Onsager's bound for 40 line charges in a round harmonic trap

40 classical line charges (or point vortices) move in a plane, each of charge q = 1. A pair at distance r has the energy −qq′ ln r, and the trap gives each particle ρ²/2, where ρ is its distance from the centre. A charge 2 of the same sign is fixed at the centre. Enclose the lowest energy E₀.

Bounds are rounded outwards (lower ones down, upper ones up). Gaps come from the printed bounds.

Onsager's idea is to smear each charge over a disc of radius a. By Newton's theorem that can only lower the repulsions, and it adds the self-energy q²(1/8 − ½ ln a). The result is a charged fluid, whose energy is convex in its density, so it can't lie below the fluid's equilibrium.

The fluid. A layer that encloses the charge y balances at ρ² = y, and adds (y/2)(1 − ln y) per unit charge, whose integral is y²(3/8 − ¼ ln y). Here y runs from 2 to 42, so ρ runs from 1.4142 to 6.4807 and the energy is −987.6192.

Smearing also raises a particle's trap energy by (1/4)qa². The two costs are least at a² = q, when the disc has the fluid's density, and then total q²(3/8 − ½ ln a). So a = 1, and with the unrounded a each particle costs 0.375. Subtracting 15.0000 gives E₀ ≥ −1002.620.

The best of 300 numerical descents gives −1002.620 ≤ E₀ ≤ −1002.421. Its particles lie at these ρ:
fluid | crystal | 2a | median distance to the nearest particle
1.41–6.48 | 7 at 2.25–2.26, 14 at 3.78–4.10, 19 at 5.59–5.73 | 2.00 | 1.78

Overlapping discs account for 11.8% of the gap (uncertified, from unrounded values): 68 pairs within 2.00, the closest at 1.68. The rest is the smeared crystal's energy above the fluid's. Relative to Σq² = 40, the gap is 0.50%. Other shapes, each at its best size, do no better:
smearing | lower bound | gap
hollow rings | −1004.56 | 5.3%
Gaussian clouds | −1003.392 | 2.4%